Exactly solvable pieces for the spin-3/2 Heisenberg model on a modulated body-centred cubic lattice, J = (−1/4, 1/2, 3/4, 1)

Spins 3/2 sit on an infinite body-centred cubic lattice with a periodic pattern of couplings. Its 3D cell has four sites (A1 to A4), and A1(1,0,0) is A1 shifted by (1,0,0) cells. Each cell's 16 bonds form four symmetry classes:
class 1, J₁ = −1/4: A1–A1(1,0,0), A2–A2(1,0,0), A3–A3(0,1,0), A4–A4(0,1,0) (making chains)
class 2, J₂ = 1/2: A1–A4, A1–A4(1,1,0), A2–A3, A2–A3(1,1,0) (making chains)
class 3, J₃ = 3/4: A1–A2, A1–A2(1,1,0), A3–A4(0,0,1), A3–A4(−1,−1,1) (making chains)
class 4, J₄ = 1: A1–A1(0,1,0), A2–A2(0,1,0), A3–A3(1,0,0), A4–A4(1,0,0) (making chains)
H = Σ J Sᵢ·Sⱼ counts each bond once, with ħ = 1. Bound the ground-state energy per site, e.

Decimal bounds are rounded outwards (lower ones down, upper ones up). Gaps and percentages come from the printed numbers.

Let cₖ be the mean of ⟨S·S⟩ over class k. The classes have 1, 1, 1 and 1 bonds per site, so e = −(1/4)c₁ + (1/2)c₂ + (3/4)c₃ + c₄. An operator inequality on a small piece, averaged over its symmetry copies, constrains c₁, c₂, c₃ and c₄ in any state. Minimizing e under such constraints gives a lower bound. A piece's sites are numbered as listed, and a sum of spins shares its letter with its quantum number.

Single bonds allow −15/4 ≤ c₁, c₂, c₃, c₄ ≤ 9/4, so e ≥ −9, with the optimum c = (9/4, −15/4, −15/4, −15/4).

Stars.
(a) On the four-arm star {A1, A2, A1(0,1,0), A1(0,−1,0), A2(1,1,0)}, K = S₂+S₃+S₄+S₅ and T = S₁+K give S₁·K = (1/2)T(T+1) − (1/2)K(K+1) − 15/8, with minimum −21/2 at (K, T) = (6, 9/2) (next −9 at (5, 7/2), then −15/2 at (4, 5/2)). Its bonds 1–2, 1–5 (class 3) and 1–3, 1–4 (class 4) give 2c₃ + 2c₄ ≥ −21/2, which the last optimum's −15 violates.
(b) The four-arm star {A1, A4, A1(0,1,0), A1(0,−1,0), A4(1,1,0)} has the levels of (a). Its bonds 1–2, 1–5 (class 2) and 1–3, 1–4 (class 4) give 2c₂ + 2c₄ ≥ −21/2, which the last optimum's −15 violates.
(c) On the six-arm star {A1, A2, A4, A1(0,1,0), A1(0,−1,0), A2(1,1,0), A4(1,1,0)}, K = S₂+…+S₇ and T = S₁+K give S₁·K = (1/2)T(T+1) − (1/2)K(K+1) − 15/8, with minimum −15 at (K, T) = (9, 15/2) (next −27/2 at (8, 13/2), then −12 at (7, 11/2)). Its bonds 1–3, 1–7 (class 2), 1–2, 1–6 (class 3) and 1–4, 1–5 (class 4) give 2c₂ + 2c₃ + 2c₄ ≥ −15, which the last optimum's −45/2 violates.
By c₁ ≤ 9/4, (a), (b) and (c), e = (1/4)(−c₁) + (1/4)(2c₃ + 2c₄) + (1/8)(2c₂ + 2c₄) + (1/8)(2c₂ + 2c₃ + 2c₄) ≥ −9/16 − 21/8 − 21/16 − 15/8 = −51/8, now at c = (9/4, −9/4, −9/4, −3).

Complete multipartite pieces.
(d) On the square {A1, A2(1,0,0), A1(0,−1,0), A2(1,1,0)} (opposite corners first), K = S₁+S₂, L = S₃+S₄ and T = K+L give K·L = (1/2)T(T+1) − (1/2)L(L+1) − (1/2)K(K+1), with minimum −12 at (K, L, T) = (3, 3, 0) (next −11 at (3, 3, 1)). Its bonds 1–4, 2–3 (class 3) and 1–3, 2–4 (class 4) give 2c₃ + 2c₄ ≥ −12, which the last optimum's −21/2 satisfies.
They gain nothing, as c = (9/4, −9/4, −9/4, −3) still satisfies all 16 inequalities kept for these pieces. The others aren't listed here.

Trial states give upper bounds.
Put A2 and A4 down and A1 and A3 up, reversing with each step along the first or second axis. Then 4 of 4, 4 of 4, 4 of 4 and 4 of 4 bonds are antiparallel, so c = (−9/4, −9/4, −9/4, −9/4) and e ≤ −9/2 = −4.5.
On each antiparallel bond of class 2, 3 or 4, with i up and j down, now apply exp(−2iθ SˣᵢSʸⱼ), and write s = sin θ, u = cos θ. These gates commute, and a partner of spin S shortens a site's mean spin by u^(2S). Summing 2S over a site's partners gives m = 18. With g = uᵐ⁻¹, a gated bond's ⟨S·S⟩ is multiplied by gᵢgⱼ + s(gᵢ + gⱼ), and any other's by u^(2S) for each partner that its ends don't share:
  c₁ = −(9/4)u³⁶
  c₂ = −(9/4)u³⁴ − (9/2)su¹⁷
  c₃ = −(9/4)u³⁴ − (9/2)su¹⁷
  c₄ = −(9/4)u³⁴ − (9/2)su¹⁷
At s = 0.06, c ≈ (−2.10858, −2.37804, −2.37804, −2.37804) and e ≤ −4.8234.

Each row keeps the pieces above it, except in the last column. Gaps run from the exact fractions above to the −4.8234 of the gated state, relative to its magnitude.
pieces added | inequalities kept for these pieces (the strongest for each left side) | e ≥ | gap | e ≥ from these and single bonds
single bonds | 8 | −9.0000 | 87% | −9.0000
stars | 39 | −6.3750 | 32% | −6.3750
complete multipartite pieces | 16 | −6.3750 | 32% | −7.3125
The last column also rests on:
  2c₂ + 2c₄ ≥ −12, from equal weights on the square {A1, A4(1,0,0), A4, A1(0,−1,0)} (opposite corners first)
  2c₂ + 2c₃ ≥ −12, from equal weights on the square {A1, A1(1,1,0), A2(1,1,0), A4(1,1,0)} (opposite corners first)
  for complete multipartite pieces, e = (1/4)(−c₁) + (5/16)(2c₃ + 2c₄) + (3/16)(2c₂ + 2c₄) + (1/16)(2c₂ + 2c₃) ≥ −9/16 − 15/4 − 9/4 − 3/4 = −117/16
Of the inequalities kept in all rows together, 49 aren't printed above, as no bound in the table needs them.

So −6.3750 ≤ e ≤ −4.8234. The gated state leaves slack 4.3586 in c₁ ≤ 9/4, 0.9878 in (a), 0.9878 in (b) and 0.7318 in (c). Multiplied by 1/4, 1/4, 1/8 and 1/8, that is 70%, 16%, 8% and 6% of the gap of 1.5516. With e ≤ −4.8234, single bonds and the lettered inequalities force c₂ ≤ 1.229; c₃ ≤ 0.319; c₄ ≤ 0.427.